A wire network of eight cells at flux 1/3 per square

· 1 2 3
4 5 6 ·
7 7 8 ·

Equal digits mark the unit squares of one cell, and thin wires follow the cells' outlines. With f = 1/3 flux quanta per square, bound the lowest eigenvalue λ of (−i d/ds − a)², where a is the vector potential along a wire and junctions are Kirchhoff. In a superconductor, λ sets the Little–Parks shift of Tc.

Bounds are rounded outwards (lower ones down, upper ones up). Percentages come from the printed bounds.

From the picture's lower left corner, the junctions are at A(2, 3), B(3, 3), C(1, 2), D(2, 2), E(3, 2), F(0, 1), G(1, 1), H(2, 1), I(3, 1), J(2, 0). A ring of length P whose flux is δ from an integer costs at least (2πδ/P)². Share out each wire's kinetic energy among rings:

cells enclosed | wires | P | flux | level | share | share×level ≥
1 | AC AD CD | 4 | 1/3 | π²/36 | 1/3 | 0.0913
2 | AB AD BE DE | 4 | 1/3 | π²/36 | 1/3 | 0.0913
3 | BE BE′ | 4 | 1/3 | π²/36 | 1/2 | 0.1370
4 | CF CG FG | 4 | 1/3 | π²/36 | 1/3 | 0.0913
6 | DE DH EI HI | 4 | 1/3 | π²/36 | 1/3 | 0.0913
7 | FG FJ GH HJ | 6 | 2/3 | π²/81 | 2/3 | 0.0812
8 | HI HJ IJ | 4 | 1/3 | π²/36 | 1/3 | 0.0913
1, 5 | AC AD CG DH GH | 6 | 2/3 | π²/81 | 1/6 | 0.0203
4, 5, 7, 8 | CD CF DH FJ HI IJ | 10 | 5/3 | π²/225 | 1/6 | 0.0073
1, 2, 4, 5, 6, 7, 8 | AB AC BE CF EI FJ IJ | 12 | 8/3 | π²/324 | 1/6 | 0.0050

No wire's shares may exceed 1 in all, and each wire collects share×level from every ring through it. The phase θ is for later.

wire | cells beside it | ℓ | θ = 2πf∫x dy | share used | cost per probability
AB | 2 | 1 | 0 | 1/2 | 0.0913 + 0.0050 = 0.0963
AC | 1 | 2 | −2π/3 | 2/3 | 0.0913 + 0.0203 + 0.0050 = 0.1166
AD | 1, 2 | 1 | −4π/3 | 5/6 | 0.0913 + 0.0913 + 0.0203 = 0.2029
BE | 2, 3 | 1 | −2π | 1 | 0.0913 + 0.1370 + 0.0050 = 0.2333
BE′ | 3 | 3 | −8π/3 | 1/2 | 0.1370
CD | 1, 5 | 1 | 0 | 1/2 | 0.0913 + 0.0073 = 0.0986
CF | 4 | 2 | 0 | 2/3 | 0.0913 + 0.0073 + 0.0050 = 0.1036
CG | 4, 5 | 1 | −2π/3 | 1/2 | 0.0913 + 0.0203 = 0.1116
DE | 2, 6 | 1 | 0 | 2/3 | 0.0913 + 0.0913 = 0.1826
DH | 5, 6 | 1 | −4π/3 | 2/3 | 0.0913 + 0.0203 + 0.0073 = 0.1189
EI | 6 | 1 | −2π | 1/2 | 0.0913 + 0.0050 = 0.0963
FG | 4, 7 | 1 | 0 | 1 | 0.0913 + 0.0812 = 0.1725
FJ | 7 | 3 | 0 | 1 | 0.0812 + 0.0073 + 0.0050 = 0.0935
GH | 5, 7 | 1 | 0 | 5/6 | 0.0812 + 0.0203 = 0.1015
HI | 6, 8 | 1 | 0 | 5/6 | 0.0913 + 0.0913 + 0.0073 = 0.1899
HJ | 7, 8 | 1 | −4π/3 | 1 | 0.0812 + 0.0913 = 0.1725
IJ | 8 | 2 | −2π | 2/3 | 0.0913 + 0.0073 + 0.0050 = 0.1036

The cheapest wire bounds the whole, so λ ≥ 0.0935, set by FJ. From above, London's trial state has constant modulus. If its phase winds (0, 0, 0, 0, 0, 1, 1, 0) times around the cells, its loop currents 2πj obey Kirchhoff's equations, with lengths as resistances and winding − flux as the source:

4j₁ − j₂ − j₅ = −1/3
−j₁ + 4j₂ − j₃ − j₆ = −1/3
−j₂ + 4j₃ = −1/3
4j₄ − j₅ − j₇ = −1/3
−j₁ − j₄ + 4j₅ − j₆ − j₇ = −1/3
−j₂ − j₅ + 4j₆ − j₈ = 1 − 1/3
−j₄ − j₅ + 6j₇ − j₈ = 1 − 2/3
−j₆ − j₇ + 4j₈ = −1/3

Thus j ≈ (−0.1459, −0.1263, −0.1149, −0.1129, −0.1242, 0.0892, 0.0061, −0.0595), and Σj×(right side) ≈ 0.2894. Times 4π², over the total length 24, this gives λ ≤ 0.4761. The windings (0, 1, 0, 0, 1, 0, 1, 0) give the next-lowest value, 0.4800.

Solving on each wire gives an exact count. The levels below k² number Σ⌊kℓ/π⌋ plus the negative pivots of the Hermitian matrix with diagonal Σ cot kℓ and off-diagonals −Σexp(iθ)/sin kℓ.

Here every kℓ is below π, so only the pivots count.

k | pivots, A to J | count
0.5316 | 3.96, 2.39, 4.05, 4.68, 3.45, 1.85, 2.34, 4.78, 2.18, 0.0016 | 0
0.5317 | 3.96, 2.39, 4.05, 4.68, 3.45, 1.85, 2.34, 4.78, 2.17, −0.00056 | 1

The count gives 0.28259 ≤ λ ≤ 0.28271. The rings reach 33% of that upper bound, and London's exceeds it by 68%.

The three methods at this and other fields:

flux f | rings' bound, best shares | λ | London's bound | windings
1/16 | 0.0246 | 0.0404 to 0.0405 | 0.0412 | (0, 0, 0, 0, 0, 0, 0, 0)
1/8 | 0.0722 | 0.146 to 0.147 | 0.165 | (0, 0, 0, 0, 0, 0, 0, 0)
3/16 | 0.108 | 0.227 to 0.228 | 0.264 | (0, 0, 0, 0, 0, 0, 1, 0)
1/4 | 0.153 | 0.262 to 0.263 | 0.382 | (0, 1, 0, 0, 0, 0, 1, 0)
1/3 | 0.0978 | 0.28259 to 0.28271 | 0.477 | (0, 0, 0, 0, 0, 1, 1, 0)
3/8 | 0.134 | 0.285 to 0.286 | 0.459 | (0, 1, 0, 0, 1, 0, 1, 0)
1/2 | 0.154 | 0.295 to 0.296 | 0.502 | (0, 1, 0, 0, 1, 0, 1, 1)